Building the Kantorovich potential of three electrons on 8 sites of a triangular lattice

A finite lattice model has three electrons, at most one per site. Along two unit vectors at 60°, the sites are A (1,0), B (2,0), C (3,0), D (1,1), E (2,1), F (0,2), G (1,2), H (2,2):

  A B C
   D E
  F G H

The Coulomb pair energy 60/r is rounded to w = 60, 35, 30, 23 at squared distances r² = 1, 3, 4, 7. The mean occupations are ρ = A 0.4, B 0.5, C 0.6, D 0.3, E 0.4, F 0.2, G 0.3, H 0.3. A plan is a mixture of configurations (lists of occupied sites) with these means, and V is the least mean repulsion of any plan. No quantum state with these occupations has less.

The pair energies are
   B  C  D  E  F  G  H
A 60 30 60 35 35 30 23
B    60 60 60 30 35 30
C       35 60 23 30 35
D          60 60 60 35
E             35 60 60
F                60 30
G                   60

Given any potential u on the sites, call a configuration's repulsion minus its sum of u its net energy. If c is the lowest of the 56 net energies, averaging gives V ≥ c + Σ u_i ρ_i. Start from the Hartree potential Σ_{j≠i} w_ij ρ_j, rounded: u = A 103, B 128, C 101, D 140, E 141, F 102, G 120, H 104. The lowest is BDH, with c = 125 − 128 − 140 − 104 = −247, so V ≥ −247 + 351.8 = 104.8.

If every lowest configuration has at most k electrons in a set S, but ρ(S) > k, raising u on S by δ gains δ(ρ(S) − k), until a fuller configuration ties. Each step scans many sets for an S with a large gain. It lists the configurations that are lowest, then one that ties with them soonest and its present net energy.
1. S = ABC has ρ = 1.5 but gets 1 from BDH. ACG has 2 there, at 90 − 103 − 101 − 120 = −234, so δ = 13. Now u = (116, 141, 114, 140, 141, 102, 120, 104), c = −260, V ≥ 111.3.
2. S = ABCDE has ρ = 2.2 but gets 2 from ACG, BDH. ACE has 3 there, at 125 − 116 − 114 − 141 = −246, so δ = 14. Now u = (130, 155, 128, 154, 155, 102, 120, 104), c = −288, V ≥ 114.1.
3. S = BCEGH has ρ = 2.1 but gets 2 from ACE, ACG, BDH. BCG has 3 there, at 125 − 155 − 128 − 120 = −278, so δ = 10. Now u = (130, 165, 138, 154, 165, 102, 130, 114), c = −308, V ≥ 115.1.
4. S = CFH has ρ = 1.1 but gets 1 from ACE, ACG, BCG, BDH. CDH has 2 there, at 105 − 138 − 154 − 114 = −301, so δ = 7. Now u = (130, 165, 145, 154, 165, 109, 130, 121), c = −315, V ≥ 115.8.
5. S = F has ρ = 0.2 but gets none from ACE, ACG, BCG, BDH, CDH. BEF has 1 there, at 125 − 165 − 165 − 109 = −314, so δ = 1. Now u = (130, 165, 145, 154, 165, 110, 130, 121), c = −315, V ≥ 116.

The lowest configurations can now be mixed into ρ, and such a plan attains the bound:
probability | configuration | repulsion | sum of u
0.2 | ACE | 30 + 35 + 60 = 125 | 440
0.2 | ACG | 30 + 30 + 30 = 90 | 405
0.2 | BDH | 60 + 30 + 35 = 125 | 440
0.2 | BEF | 60 + 30 + 35 = 125 | 440
0.1 | BCG | 60 + 35 + 30 = 125 | 440
0.1 | CDH | 35 + 35 + 35 = 105 | 420
Hence V = 0.2·125 + 0.2·90 + 0.2·125 + 0.2·125 + 0.1·125 + 0.1·105 = 116, which is 59.42 below the mean field, Σ_{i<j} w_ij ρ_i ρ_j = 175.42. Relative to that 59.42, the gap was 19% initially, 7.9% after step 1, 1.5% after step 3 and 0.34% after step 4.